A wire network of eight cells at flux 1/8 per square

· 1 2 3 4
5 1 6 7 8
5 1 6 · ·

Equal digits mark the unit squares of one cell, and thin wires follow the cells' outlines. With f = 1/8 flux quanta per square, bound the lowest eigenvalue λ of (−i d/ds − a)², where a is the vector potential along a wire and junctions are Kirchhoff. In a superconductor, λ sets the Little–Parks shift of Tc.

Bounds are rounded outwards (lower ones down, upper ones up). Percentages come from the printed bounds.

From the picture's lower left corner, the junctions are at A(2, 3), B(3, 3), C(4, 3), D(1, 2), E(2, 2), F(3, 2), G(4, 2), H(5, 2), I(3, 1), J(4, 1), K(1, 0), L(2, 0). A ring of length P whose flux is δ from an integer costs at least (2πδ/P)². Share out each wire's kinetic energy among rings:

cells enclosed | wires | P | flux | level | share | share×level ≥
3 | BC BF CG FG | 4 | 1/8 | π²/256 | 1/4 | 0.0096
4 | CG CH GH | 4 | 1/8 | π²/256 | 1/4 | 0.0096
5 | DK DK′ | 6 | 1/4 | π²/144 | 1/2 | 0.0342
6 | EF EL FI IL | 6 | 1/4 | π²/144 | 1/4 | 0.0171
7 | FG FI GJ IJ | 4 | 1/8 | π²/256 | 1/4 | 0.0096
8 | GH GJ HJ | 4 | 1/8 | π²/256 | 1/4 | 0.0096
1, 2 | AB AD BF DK EF EL KL | 10 | 1/2 | π²/100 | 1/4 | 0.0246
1, 5 | AD AE DK′ EL KL | 10 | 5/8 | 9π²/1600 | 1/4 | 0.0138
1, 6 | AD AE DK EF FI IL KL | 10 | 5/8 | 9π²/1600 | 1/4 | 0.0138
4, 8 | CG CH GJ HJ | 6 | 1/4 | π²/144 | 1/4 | 0.0171
2, 3, 4 | AB AE BC CH EF FG GH | 8 | 3/8 | 9π²/1024 | 1/4 | 0.0216
2, 6, 7 | AB AE BF EL FG GJ IJ IL | 10 | 1/2 | π²/100 | 1/4 | 0.0246
3, 7, 8 | BC BF CG FI GH HJ IJ | 8 | 3/8 | 9π²/1024 | 1/4 | 0.0216
1, 2, 3, 4, 5, 6, 7, 8 | AB AD BC CH DK′ HJ IJ IL KL | 16 | 3/2 | π²/256 | 1/4 | 0.0096

No wire's shares may exceed 1 in all, and each wire collects share×level from every ring through it. The phase θ is for later.

wire | cells beside it | ℓ | θ = 2πf∫x dy | share used | cost per probability
AB | 2 | 1 | 0 | 1 | 0.0246 + 0.0216 + 0.0246 + 0.0096 = 0.0804
AD | 1 | 2 | −π/4 | 1 | 0.0246 + 0.0138 + 0.0138 + 0.0096 = 0.0618
AE | 1, 2 | 1 | −π/2 | 1 | 0.0138 + 0.0138 + 0.0216 + 0.0246 = 0.0738
BC | 3 | 1 | 0 | 1 | 0.0096 + 0.0216 + 0.0216 + 0.0096 = 0.0624
BF | 2, 3 | 1 | −3π/4 | 1 | 0.0096 + 0.0246 + 0.0246 + 0.0216 = 0.0804
CG | 3, 4 | 1 | −π | 1 | 0.0096 + 0.0096 + 0.0171 + 0.0216 = 0.0579
CH | 4 | 2 | −5π/4 | 1 | 0.0096 + 0.0171 + 0.0216 + 0.0096 = 0.0579
DK | 1, 5 | 2 | −π/2 | 1 | 0.0342 + 0.0246 + 0.0138 = 0.0726
DK′ | 5 | 4 | 0 | 1 | 0.0342 + 0.0138 + 0.0096 = 0.0576
EF | 2, 6 | 1 | 0 | 1 | 0.0171 + 0.0246 + 0.0138 + 0.0216 = 0.0771
EL | 1, 6 | 2 | −π | 1 | 0.0171 + 0.0246 + 0.0138 + 0.0246 = 0.0801
FG | 3, 7 | 1 | 0 | 1 | 0.0096 + 0.0096 + 0.0216 + 0.0246 = 0.0654
FI | 6, 7 | 1 | −3π/4 | 1 | 0.0171 + 0.0096 + 0.0138 + 0.0216 = 0.0621
GH | 4, 8 | 1 | 0 | 1 | 0.0096 + 0.0096 + 0.0216 + 0.0216 = 0.0624
GJ | 7, 8 | 1 | −π | 1 | 0.0096 + 0.0096 + 0.0171 + 0.0246 = 0.0609
HJ | 8 | 2 | −5π/4 | 1 | 0.0096 + 0.0171 + 0.0216 + 0.0096 = 0.0579
IJ | 7 | 1 | 0 | 1 | 0.0096 + 0.0246 + 0.0216 + 0.0096 = 0.0654
IL | 6 | 2 | −3π/4 | 1 | 0.0171 + 0.0138 + 0.0246 + 0.0096 = 0.0651
KL | 1 | 1 | 0 | 1 | 0.0246 + 0.0138 + 0.0138 + 0.0096 = 0.0618

The cheapest wire bounds the whole, so λ ≥ 0.0576, set by DK′. From above, London's trial state has constant modulus. If its phase winds (1, 0, 0, 0, 0, 0, 0, 0) times around the cells, its loop currents 2πj obey Kirchhoff's equations, with lengths as resistances and winding − flux as the source:

8j₁ − j₂ − 2j₅ − 2j₆ = 1 − 3/8
−j₁ + 4j₂ − j₃ − j₆ = −1/8
−j₂ + 4j₃ − j₄ − j₇ = −1/8
−j₃ + 4j₄ − j₈ = −1/8
−2j₁ + 6j₅ = −1/4
−2j₁ − j₂ + 6j₆ − j₇ = −1/4
−j₃ − j₆ + 4j₇ − j₈ = −1/8
−j₄ − j₇ + 4j₈ = −1/8

Thus j ≈ (0.05501, −0.04880, −0.08046, −0.06843, −0.02333, −0.04473, −0.07961, −0.06826), and Σj×(right side) ≈ 0.09459. Times 4π², over the total length 28, this gives λ ≤ 0.1334. The windings (0, 0, 0, 0, 0, 1, 0, 0) give the next-lowest value, 0.1902.

Solving on each wire gives an exact count. The levels below k² number Σ⌊kℓ/π⌋ plus the negative pivots of the Hermitian matrix with diagonal Σ cot kℓ and off-diagonals −Σexp(iθ)/sin kℓ.

Here every kℓ is below π, so only the pivots count.

k | pivots, A to L | count
0.3433 | 6.82, 7.10, 5.57, 2.19, 4.91, 7.00, 7.75, 2.99, 5.04, 1.16, 1.96, 0.0069 | 0
0.3434 | 6.81, 7.10, 5.57, 2.19, 4.91, 7.00, 7.74, 2.99, 5.04, 1.16, 1.95, −0.00075 | 1

The count gives 0.117854 ≤ λ ≤ 0.117924. The rings reach 49% of that upper bound, and London's exceeds it by 13%.

The three methods at this and other fields:

flux f | rings' bound, best shares | λ | London's bound | windings
1/12 | 0.0424 | 0.0849 to 0.0850 | 0.0933 | (0, 0, 0, 0, 0, 0, 0, 0)
1/8 | 0.0604 | 0.117854 to 0.117924 | 0.134 | (1, 0, 0, 0, 0, 0, 0, 0)
1/6 | 0.0902 | 0.159 to 0.160 | 0.194 | (1, 0, 0, 0, 0, 0, 0, 0)
1/4 | 0.0839 | 0.223 to 0.224 | 0.309 | (1, 0, 0, 0, 0, 1, 0, 0)
1/3 | 0.0438 | 0.147 to 0.148 | 0.311 | (1, 0, 1, 0, 1, 1, 0, 0)
5/12 | 0.0517 | 0.0971 to 0.0972 | 0.310 | (1, 0, 1, 0, 1, 1, 0, 1)
1/2 | 0.0546 | 0.0917 to 0.0918 | 0.333 | (2, 0, 1, 0, 1, 1, 0, 1)